Bazley's bounds for two charged anyons with statistics parameter 1/4 in a trap

Two anyons in a plane gain the phase exp(iπα), α = 1/4, on exchange, and their wavefunction vanishes at contact. They have H = ½(p₁² + p₂² + r₁² + r₂²) + V in oscillator units, with V = 3/r at distance r. E is the second level with relative angular momentum −2 + α and an unexcited centre of mass.

Bounds are rounded outwards (lower ones down, upper ones up). Gaps and other percentages come from the printed numbers.

Write the state as f(r) times the free r^(7/4) exp(−r²/4). On f, H = 15/4 + K + V, and means ⟨…⟩ have the weight r^(9/2) exp(−r²/2). Here Krᵏ = k rᵏ − k(k + 7/2) rᵏ⁻², so Kr² = −11 + 2r². ⟨Krᵏ⟩ = 0 and ⟨r⟩ = μ = √2 Γ(13/4)/Γ(11/4) ≈ 2.241535 give ⟨r⁻¹⟩ = (2/9)μ, ⟨r²⟩ = 11/2, ⟨r³⟩ = (13/2)μ, ⟨r⁴⟩ = 165/4 and ⟨r⁵⟩ = (221/4)μ.

K has eigenfunctions f₀ = 1 and f₁ = 1 − (2/11)r², at 0 and 2, and ⟨f₁²⟩ = ⟨1 − (4/11)r² + (4/121)r⁴⟩ = 1 − 2 + 15/11 = 4/11. If P projects on the first n, Schwarz's inequality gives Bazley's V ≥ P(PV⁻¹P)⁻¹P. K plus this smaller operator is an n × n matrix with all other levels untouched, so its levels are lower bounds. V⁻¹ = r/3 needs
⟨f₀|r|f₀⟩ = ⟨r⟩ = μ
⟨f₀|r|f₁⟩ = ⟨r − (2/11)r³⟩ = μ − (13/11)μ = −(2/11)μ
⟨f₁|r|f₁⟩ = ⟨r − (4/11)r³ + (4/121)r⁵⟩ = μ − (26/11)μ + (221/121)μ = (56/121)μ.
Normalized, V⁻¹ ≈ [[0.7472, −0.2253], [−0.2253, 0.9510]], which is inverted before rounding.
For n = 2, inverting and adding K gives [[1.4413, 0.3415], [0.3415, 3.1325]], with second eigenvalue 2.2869 + √(0.8456² + 0.3415²) ≈ 3.199 < 4, so E − 15/4 ≥ 3.198.

From above, ⟨1/r − (2/11)r⟩ = (2/9)μ − (2/11)μ = (4/99)μ and ⟨1/r − (4/11)r + (4/121)r³⟩ = (2/9)μ − (4/11)μ + (26/121)μ = (80/1089)μ give the Ritz matrix [[1.494, 0.451], [0.451, 3.359]], with second eigenvalue 2.4265 + √(0.9325² + 0.451²) ≈ 3.462. Here are the bounds on E − 15/4, with gaps relative to V's shift of this level, about 1.29.
n | lower | upper | gap
2 | 3.198 | 3.462 | 20%
3 | 3.263 | 3.301 | 2.9%
4 | 3.276 | 3.293 | 1.3%
8 | 3.2857 | 3.2886 | 0.22%
16 | 3.28759 | 3.28813 | 0.042%
32 | 3.28797 | 3.28808 | 0.0085%
The last step divides the gap by 0.042/0.0085 ≈ 4.9 ≈ 2^2.3, and 92% of the rest is the lower bound's, measured from the middle of the final enclosure. Even functions miss the cusp f′(0)/f(0) = 2/3. Inner projections and Rayleigh–Ritz on 6 powers of r, odd ones included (20 ms), give 3.2880709774 ≤ E − 15/4 ≤ 3.2880709846. Altogether 7.0380709774 ≤ E ≤ 7.0380709846.